Three particles on a line with contact forces, of masses 1, 4 and 4

In the 1D continuum (ħ = 1), three particles with masses 1, 4 and 4 have
H = p₁²/2 + p₂²/8 + p₃²/8 − 4δ(x₁₂) − 2δ(x₁₃) − δ(x₂₃).
E is the bottom of the spectrum at zero total momentum, with no exchange symmetry imposed. Here xᵢⱼ = xᵢ − xⱼ.

Final and intermediate bounds are rounded outwards (lower ones down, upper ones up). Percentage gaps come from the printed bounds.

1. Pairs. If the momentum k is conjugate to a separation x, the lowest level of ak² − gδ(x) is −g²/(4a). A sum of such terms is at least the sum of their minima, and repulsions can be dropped. If each particle splits its kinetic energy equally among its pairs, they get a = 5/16, 5/16, 1/8, and E ≥ −(16/(5/16) + 4/(5/16) + 1/(1/8))/4 = −18.

2. Better shares. Each of these momenta is conjugate to its pair's separation, and is squared using p₁ + p₂ + p₃ = 0:
k₁₂ = 0.7p₁ − 0.3p₂, k₁₂² = 0.7p₁² + 0.3p₂² − 0.21p₃²
k₁₃ = p₁/2 − p₃/2, k₁₃² = p₁²/2 − p₂²/4 + p₃²/2
k₂₃ = p₂/3 − 2p₃/3, k₂₃² = −2p₁²/9 + p₂²/3 + 2p₃²/3
The kinetic energy is at least 0.533k₁₂² + 0.307k₁₃² + 0.125k₂₃², term by term:
p₁²: 0.7·0.533 + (1/2)·0.307 − (2/9)·0.125 ≤ 1/2
p₂²: 0.3·0.533 − (1/4)·0.307 + (1/3)·0.125 ≤ 1/8
p₃²: −0.21·0.533 + (1/2)·0.307 + (2/3)·0.125 ≤ 1/8
So E ≥ −(16/0.533 + 4/0.307 + 1/0.125)/4 ≥ −12.77.

3. Local energy. The kinks of ψ = exp(−0.4(8|x₁₂| + 4|x₁₃| + 5|x₂₃|)) cancel every δ. With the particles in a given order, ψ decays along each gap at a rate that sums the coefficients across it. Let Q = Σ (change of rate at a particle)²/(its mass). With rates in units of 0.4, Hψ/ψ = −0.08Q. Up to symmetry the orders are
123: rates 12, 9; Q = 12² + 3²/4 + 9²/4 = 333/2
132: rates 12, 13; Q = 12² + 1²/4 + 13²/4 = 373/2
213: rates 13, 9; Q = 13²/4 + 4² + 9²/4 = 157/2
By Barta's inequality the worst order, 132, gives E ≥ −0.08·(373/2) = −14.92.

4. The same ψ as a trial state. An order's weight is its relative multiplicity (1 unless marked) over the product of its rates:
Σ weights = 1/108 + 1/156 + 1/117 = 17/702 ≤ 0.024217,
Σ weights·Q = (333/2)/108 + (373/2)/156 + (157/2)/117 = 1595/468 ≥ 3.4081,
so E ≤ −0.08·3.4081/0.024217 ≤ −11.25.

Result: −12.77 ≤ E ≤ −11.25. Relative to the trial state's total binding, 11.25, the gaps are 60.0% (equal shares), 13.5% (tuned shares) and 32.6% (local energy). Orders equivalent to 132 hold 26.5% of ψ², and those equivalent to 123, with the largest weight, hold 38.2%.

The same argument bounds each pair of fragments. Their largest Q add up to one of these values, each shown for one split:
23 and 1: 5²/4 + 5²/4 = 25/2
13 and 2: 4² + 4²/4 = 20
12 and 3: 8² + 8²/4 = 80
So the break-up threshold is at least −0.08·80 = −6.4, and the cluster is bound by at least 4.85.

Second case. Three particles with masses 4, 4 and 1 have
H = p₁²/8 + p₂²/8 + p₃²/2 − 3δ(x₁₂) − 2δ(x₁₃) − 2δ(x₂₃).

1. Pairs. If each particle splits its kinetic energy equally among its pairs, they get a = 1/8, 5/16, 5/16, and E ≥ −(9/(1/8) + 2·4/(5/16))/4 = −24.4.

2. Better shares. Each of these momenta is conjugate to its pair's separation, and is squared using p₁ + p₂ + p₃ = 0:
k₁₂ = p₁/2 − p₂/2, k₁₂² = p₁²/2 + p₂²/2 − p₃²/4
k₁₃ = p₁/8 − 7p₃/8, k₁₃² = p₁²/8 − 7p₂²/64 + 7p₃²/8
k₂₃ = p₂/8 − 7p₃/8, k₂₃² = −7p₁²/64 + p₂²/8 + 7p₃²/8
The kinetic energy is at least 0.24k₁₂² + 0.32k₁₃² + 0.32k₂₃², term by term:
p₁²: (1/2)·0.24 + (1/8)·0.32 − (7/64)·0.32 = 1/8
p₂²: (1/2)·0.24 − (7/64)·0.32 + (1/8)·0.32 = 1/8
p₃²: −(1/4)·0.24 + (7/8)·0.32 + (7/8)·0.32 = 1/2
So E ≥ −(9/0.24 + 2·4/0.32)/4 = −15.625.

3. Local energy. The kinks of ψ = exp(−0.4(15|x₁₂| + 4|x₁₃| + 4|x₂₃|)) cancel every δ. With rates in units of 0.4, Hψ/ψ = −0.08Q. Up to symmetry, with relative multiplicities marked ×, the orders are
123 (×2): rates 19, 8; Q = 19²/4 + 11²/4 + 8² = 369/2
132: rates 19, 19; Q = 19²/4 + 19²/4 = 361/2
By Barta's inequality the worst order, 123, gives E ≥ −0.08·(369/2) = −14.76.

4. The same ψ as a trial state.
Σ weights = 2/152 + 1/361 = 23/1444 ≤ 0.015928,
Σ weights·Q = 369/152 + (361/2)/361 = 445/152 ≥ 2.9276,
so E ≤ −0.08·2.9276/0.015928 ≤ −14.7041.

Result: −14.76 ≤ E ≤ −14.7041. Relative to the trial state's total binding, 14.7041, the gaps are 65.9% (equal shares), 6.3% (tuned shares) and 0.38% (local energy). Orders equivalent to 123 hold 82.6% of ψ².

The same argument bounds each pair of fragments. Their largest Q add up to one of these values, each shown for one split:
23 and 1: 4²/4 + 4² = 20
12 and 3: 15²/4 + 15²/4 = 225/2
So the break-up threshold is at least −0.08·(225/2) = −9, and the cluster is bound by at least 5.7041.